Ising model on the triangular lattice, with J₁, J₂ and h

The infinite triangular lattice consists of the integer points (x, y), with metric R² = x² + xy + y². Each site has a spin σ = ±1, and H = Σ J σᵢσⱼ − Σ h σᵢ, counting each pair once, with couplings labelled by symmetry class.

class | R² | example | pairs per site
1 | 1 | (0,0) to (1,0) | 3
2 | 3 | (0,0) to (1,1) | 3

Bound the ground-state energy per site, E₀, for (J₁, J₂, h) = (2, 1, 3), (−8, 6, 1), (1, 1, 8), (3, −1, 3) and (−4, 1, 1).

With spatial averages M = ⟨σ⟩ and C = ⟨σᵢσⱼ⟩, the energy per site is E = 3J₁C₁ + 3J₂C₂ − hM. An inequality that holds in every state of a small cluster can be averaged over all the cluster's symmetry images. That makes it a linear constraint on these moments in any configuration, periodic or not. Below, a, b, c, … are the values on a cluster's sites, in order, and brackets give the classes of their pairs. Each step adds a constraint that the last optimum violates, and minimizes E again. The steps were picked from a wider search, with the final certificate known.

For (2, 1, 3), E = −3M + 6C₁ + 3C₂. Term by term, E ≥ −12 at the moments (M, C₁, C₂) = (1, −1, −1).
On the pair a (0,0), b (1,1) [in class 2], L₁ = ⟨(1−a)(1−b)⟩ = 1 − 2M + C₂ ≥ 0. It was −2 at the last optimum; now linear programming gives E ≥ −9 at (0, −1, −1).
On the equilateral triangle a (0,0), b (1,0), c (0,1) [all pairs in class 1], ⟨(a+b+c)²⟩ = 3 + 6C₁ ≥ 1, as the sum is odd, so L₂ = 1 + 3C₁ ≥ 0. It was −2; now E ≥ −5 at (0, −1/3, −1).
On (2,0), (0,1), (1,2) [all pairs in class 2], (a+b+c)² ≥ 1 gives L₃ = 1 + 3C₂ ≥ 0. It was −2; now E ≥ −4 at (1/3, −1/3, −1/3).
On the centred triangle a (1,−1), b (−1,0), c (0,0), d (0,1) [ac, bc, cd in class 1; ab, ad, bd in 2], ⟨(a+b+c+d−1)²⟩ = 5 − 8M + 6C₁ + 6C₂ ≥ 1, so L₄ = 2 − 4M + 3C₁ + 3C₂ ≥ 0. It was −4/3; now E ≥ −3 at (0, −1/3, −1/3).
The certificate is E + 3 = (5/4)L₂ + (1/4)L₃ + (3/4)L₄, in which no term is negative. From above, a search of periodic cells suggests σ = −1 only where y ≡ 0 mod 2 (2-site cell). Per cell 4 of 6 and 4 of 6 pairs are antiparallel, which matches the optimum, so E₀ = −3.
Relative to the ordering energy (a uniformly random configuration’s energy minus this one’s), 3, the gap went 300%, 200%, 67%, 33%, 0, and dropping one constraint reopens it to 83% (L₂), 17% (L₃) or 33% (L₄). As M = (1/4)L₂ + (1/4)L₃ − (1/4)L₄, any configuration within ε of E₀ has −(1/3)ε ≤ M ≤ ε.

For (−8, 6, 1), E = −M − 24C₁ + 18C₂. With L₁ to L₄, E ≥ −91/3 at (1/3, 1, −1/3).
On (0,0), (1,0), (1,1) [ab, bc in 1; ac in 2], (a−b+c)² ≥ 1 gives L₅ = 1 − 2C₁ + C₂ ≥ 0. It was −4/3; now E ≥ −43/3 at (1/3, 1/3, −1/3).
On the sites of L₄, ⟨(a+b−c+d−1)²⟩ = 5 − 4M − 6C₁ + 6C₂ ≥ 1, so L₆ = 2 − 2M − 3C₁ + 3C₂ ≥ 0. It was −2/3; now E ≥ −14 at (0, 1/3, −1/3).
The certificate is E + 14 = (7/4)L₃ + (45/4)L₅ + (1/2)L₆. Take σ = −1 only where y ≡ 0, 1 mod 4 (4-site cell). Per cell 4 of 12 and 8 of 12 pairs are antiparallel, which matches the optimum, so E₀ = −14.
Relative to the ordering energy, 14, the gap went 117%, 2.4%, 0, and dropping one constraint reopens it to 25% (L₃), 107% (L₅) or 2.4% (L₆). For general couplings the multipliers are (2J₁ + 4J₂ − h)/4 on L₃, (−6J₁ − 3h)/4 on L₅ and h/2 on L₆. Varying h alone, the proof holds for 0 ≤ h ≤ 8. Above 8 the structure is beaten by σ = +1 everywhere, with moments (1, 1, 1).

For (1, 1, 8), E = −8M + 3C₁ + 3C₂. With L₁ to L₆, E ≥ −6 at (1, −1/3, 1).
On (0,0), (1,0) [in class 1], L₇ = ⟨(1−a)(1−b)⟩ = 1 − 2M + C₁ ≥ 0. It was −4/3; now E ≥ −4 at (1/2, 0, 0).
The certificate is E + 4 = (3/2)L₁ + (1/2)L₄ + (3/2)L₇. Take σ = −1 only at (0,0), with periods (2,0), (0,2) (4-site 2×2 cell). Per cell 6 of 12 and 6 of 12 pairs are antiparallel, which matches the optimum, so E₀ = −4.
Relative to the ordering energy, 4, the gap went 50%, 0, and dropping one constraint reopens it to 10% (L₁), 17% (L₄) or 50% (L₇). For general couplings the multipliers are (6J₂ + 3h − 18J₁)/8 on L₁, (6J₁ + 6J₂ − h)/8 on L₄ and (6J₁ − 18J₂ + 3h)/8 on L₇. Varying h alone, the proof holds for 4 ≤ h ≤ 12. Below 4 the structure is beaten by σ = −1 only where y ≡ 0 mod 2 (2-site cell), with moments (0, −1/3, −1/3). Above 12 it is beaten by σ = +1 everywhere, with moments (1, 1, 1).

For (3, −1, 3), E = −3M + 9C₁ − 3C₂. With L₁ to L₇, E ≥ −7 at (1/3, −1/3, 1).
The certificate is E + 7 = (5/2)L₂ + (3/2)L₇ + 3(1 − C₂). Take σ = −1 only where x − y ≡ 0 mod 3 (3-site √3×√3 cell). Per cell 6 of 9 and 0 of 9 pairs are antiparallel, which matches the optimum, so E₀ = −7.
Relative to the ordering energy, 7, dropping one constraint reopens the gap to 71% (L₂) or 29% (L₇). The simpler choice of σ = −1 only where y ≡ 0 mod 2 (2-site cell) has moments (0, −1/3, −1/3), so the certificate's nonzero terms are L₇ = 2/3 and 1 − C₂ = 4/3, and it lies (3/2)·(2/3) + 3·(4/3) = 5 above the lower bound.

For (−4, 1, 1), E = −M − 12C₁ + 3C₂. With L₁ to L₇, E ≥ −10 at (1, 1, 1).
The certificate is E + 10 = (3/2)L₅ + (1/2)L₆ + (15/2)(1 − C₁). Take σ = +1 everywhere. Per cell 0 of 3 and 0 of 3 pairs are antiparallel, which matches the optimum, so E₀ = −10.
Relative to the ordering energy, 10, dropping one constraint reopens the gap to 20% (L₅). Dropping just L₆ costs nothing. As M = 1 + (3/2)L₅ − (1/2)L₆ − (3/2)(1 − C₁), and M ≤ 1 always, any configuration within ε of E₀ has 1 − ε ≤ M ≤ 1.

The searches whose results were kept took 0.3 s.